A sum of squares for the transverse-field Ising model on a graph of five sites and seven bonds

Each site has a spin ½ with Pauli matrices X, Y, Z, and a string is a product of these. Enclose the lowest eigenvalue E₀ of
  (a) H = −Z₁Z₂ − Z₁Z₃ − Z₁Z₄ − Z₂Z₃ − Z₂Z₄ − Z₃Z₄ − Z₄Z₅ − X₁ − X₂ − X₃ − X₄ − X₅
  (b) H = Z₁Z₂ + Z₁Z₃ + Z₁Z₄ + Z₂Z₃ + Z₂Z₄ + Z₃Z₄ + Z₄Z₅ − X₁ − X₂ − X₃ − X₄ − X₅

Bounds are rounded outwards (lower ones down, upper ones up). Unless stated otherwise, percentages come from the rounded numbers as printed.

(a) Giving each term its own lowest eigenvalue, E₀ ≥ −12. The aim is to write the energy as a constant plus squares A†A, whose means cannot be negative. H is unchanged by the site permutations (1 2 3) and (1 2). Average the ground state over the group that these generate, and write ≃ between operators that then have equal means. Then H ≃ −3Z₁Z₂ − 3Z₁Z₄ − Z₄Z₅ − 3X₁ − X₄ − X₅. In A†A, two strings with real coefficients leave a cross term only if they commute, and a relative factor i reverses that. Take
  A₁ = Y₁Z₂ − 2Y₁Z₄ + 2Z₁Y₄ − 2Z₃Y₄
    A₁² = 13 − 4Z₂Z₄ − 4Y₁Z₂Z₃Y₄ − 8X₁X₄ − 8Z₁Z₃ ≃ 13 − 4Z₁Z₄ − 4Y₁Z₂Z₃Y₄ − 8X₁X₄ − 8Z₁Z₂
  A₂ = 3 − 2Z₄Z₅ − 2X₅
    A₂² = 17 − 12Z₄Z₅ − 12X₅
  A₃ = 7 + 6Z₁Z₄ − 9Z₂Z₄ − 3Z₃Z₄ − 4X₂ − X₄ + 2iY₁Z₃ − 4iY₁Z₄ + iZ₂Y₄
    A₃†A₃ = 213 + 84Z₁Z₄ − 124Z₂Z₄ − 58Z₃Z₄ − 56X₂ − 32X₄ − 108Z₁Z₂ − 36Z₁Z₃ − 48Z₁X₂Z₄ + 24X₁Z₃Z₄ − 48X₁ + 12Z₁Z₂X₄ + 54Z₂Z₃ + 24X₂Z₃Z₄ − 6Z₂Z₃X₄ + 8X₂X₄ − 8Y₂Y₄ + 8Y₁Y₄ + 4Y₁Z₂Z₃Y₄ ≃ 213 − 98Z₁Z₄ − 104X₁ − 32X₄ − 90Z₁Z₂ + 6Z₁Z₂X₄ + 8X₁X₄ + 4Y₁Z₂Z₃Y₄
Let W = 7A₁² + 20A₂² + 7A₃†A₃, and compare it with the energy term by term:
operator | coefficient in W | in 240H
Z₁Z₂ | 7·(−8) + 7·(−90) = −686 | −720
Z₁Z₄ | 7·(−4) + 7·(−98) = −714 | −720
Z₄Z₅ | 20·(−12) = −240 | −240
X₁ | 7·(−104) = −728 | −720
X₄ | 7·(−32) = −224 | −240
X₅ | 20·(−12) = −240 | −240
Y₁Z₂Z₃Y₄ | 7·(−4) + 7·4 = 0 | 0
X₁X₄ | 7·(−8) + 7·8 = 0 | 0
Z₁Z₂X₄ | 7·6 = 42 | 0
1 | 7·13 + 20·17 + 7·213 = 1922 | 0
So 240H ≃ W − 1922 − 34Z₁Z₂ − 6Z₁Z₄ + 8X₁ − 16X₄ − 42Z₁Z₂X₄. As ⟨W⟩ ≥ 0 and no string's mean exceeds 1 in size, E₀ ≥ (−1922 − 34 − 6 − 8 − 16 − 42)/240 = −8.45.

For an upper bound, take these blocks side by side (unnormalized, with Z = 1 on ↑):
  6|↑⟩ + |↓⟩ on site 1, with ⟨X₁⟩ = 12/37, ⟨Z₁⟩ = 35/37
  6|↑⟩ + |↓⟩ on site 2, with ⟨X₂⟩ = 12/37, ⟨Z₂⟩ = 35/37
  6|↑⟩ + |↓⟩ on site 3, with ⟨X₃⟩ = 12/37, ⟨Z₃⟩ = 35/37
  7|↑⟩ + |↓⟩ on site 4, with ⟨X₄⟩ = 7/25, ⟨Z₄⟩ = 24/25
  2|↑⟩ + |↓⟩ on site 5, with ⟨X₅⟩ = 4/5, ⟨Z₅⟩ = 3/5
A term's mean is the product of its parts' means in the blocks. This gives ⟨H⟩ = −(35/37)·(35/37) − (35/37)·(35/37) − (35/37)·(24/25) − (35/37)·(35/37) − (35/37)·(24/25) − (35/37)·(24/25) − (24/25)·(3/5) − 12/37 − 12/37 − 12/37 − 7/25 − 4/5 ≤ −8.0377.

Hence −8.45 ≤ E₀ ≤ −8.0377, a gap of 5.1% of the trial energy's depth below the spectrum's mean (at 0). Numerically (uncertified) E₀ ≈ −8.1121, so the lower bound has 82% of the slack. Of the unrounded lower bound's slack in the ground state, in shares rounded to add up, the squares in turn hold 8%, 7%, 13%, and the leftover terms 72%.

(b) Term by term, E₀ ≥ −12. Average as before. Then H ≃ 3Z₁Z₂ + 3Z₁Z₄ + Z₄Z₅ − 3X₁ − X₄ − X₅. Take
  A₁ = 3 − 4X₄ + iY₁Z₄ + 2iY₄Z₅
    A₁†A₁ = 30 − 24X₄ − 8Y₁Y₄ + 16Z₄Z₅
  A₂ = 11Z₁ + 3Z₂ + 4Z₃ + 5Z₄ − 8iY₁ − iY₄
    A₂†A₂ = 236 + 66Z₁Z₂ + 88Z₁Z₃ + 110Z₁Z₄ − 176X₁ + 24Z₂Z₃ + 30Z₂Z₄ + 40Z₃Z₄ − 10X₄ + 16Y₁Y₄ ≃ 236 + 178Z₁Z₂ + 180Z₁Z₄ − 176X₁ − 10X₄ + 16Y₁Y₄
  A₃ = Z₄ + 2Z₅ − 2iY₅
    A₃†A₃ = 9 + 4Z₄Z₅ − 8X₅
Let W = 2A₁†A₁ + A₂†A₂ + 7A₃†A₃:
operator | in W | in 60H
Z₁Z₂ | 178 | 180
Z₁Z₄ | 180 | 180
Z₄Z₅ | 2·16 + 7·4 = 60 | 60
X₁ | −176 | −180
X₄ | 2·(−24) − 10 = −58 | −60
X₅ | 7·(−8) = −56 | −60
Y₁Y₄ | 2·(−8) + 16 = 0 | 0
1 | 2·30 + 236 + 7·9 = 359 | 0
So 60H ≃ W − 359 + 2Z₁Z₂ − 4X₁ − 2X₄ − 4X₅. Thus E₀ ≥ (−359 − 2 − 4 − 2 − 4)/60 = −371/60 ≥ −6.1834.

For an upper bound, take these blocks side by side:
  2|↑↑⟩ + 3|↑↓⟩ + 3|↓↑⟩ + 2|↓↓⟩ on sites 1 and 2, with ⟨X₁⟩ = ⟨X₂⟩ = 12/13, ⟨Z₁⟩ = ⟨Z₂⟩ = 0, ⟨Z₁Z₂⟩ = −5/13
  2|↑↑↑⟩ + 3|↑↑↓⟩ + 5|↑↓↑⟩ + 3|↑↓↓⟩ + 3|↓↑↑⟩ + 5|↓↑↓⟩ + 3|↓↓↑⟩ + 2|↓↓↓⟩ on sites 3, 4 and 5, with ⟨X₃⟩ = ⟨X₅⟩ = 42/47, ⟨Z₃⟩ = ⟨Z₄⟩ = 0, ⟨X₄⟩ = 38/47, ⟨Z₃Z₄⟩ = ⟨Z₄Z₅⟩ = −21/47
This gives ⟨H⟩ = −5/13 − 21/47 − 21/47 − 12/13 − 12/13 − 42/47 − 38/47 − 42/47 = −3495/611 ≤ −5.7201.

Hence −6.1834 ≤ E₀ ≤ −5.7201, a gap of 8.1% of the trial energy's depth below the spectrum's mean (at 0). Numerically E₀ ≈ −5.9984, so the upper bound has 60% of the slack. The squares hold 21%, 47%, 5%, and the leftover terms 27%.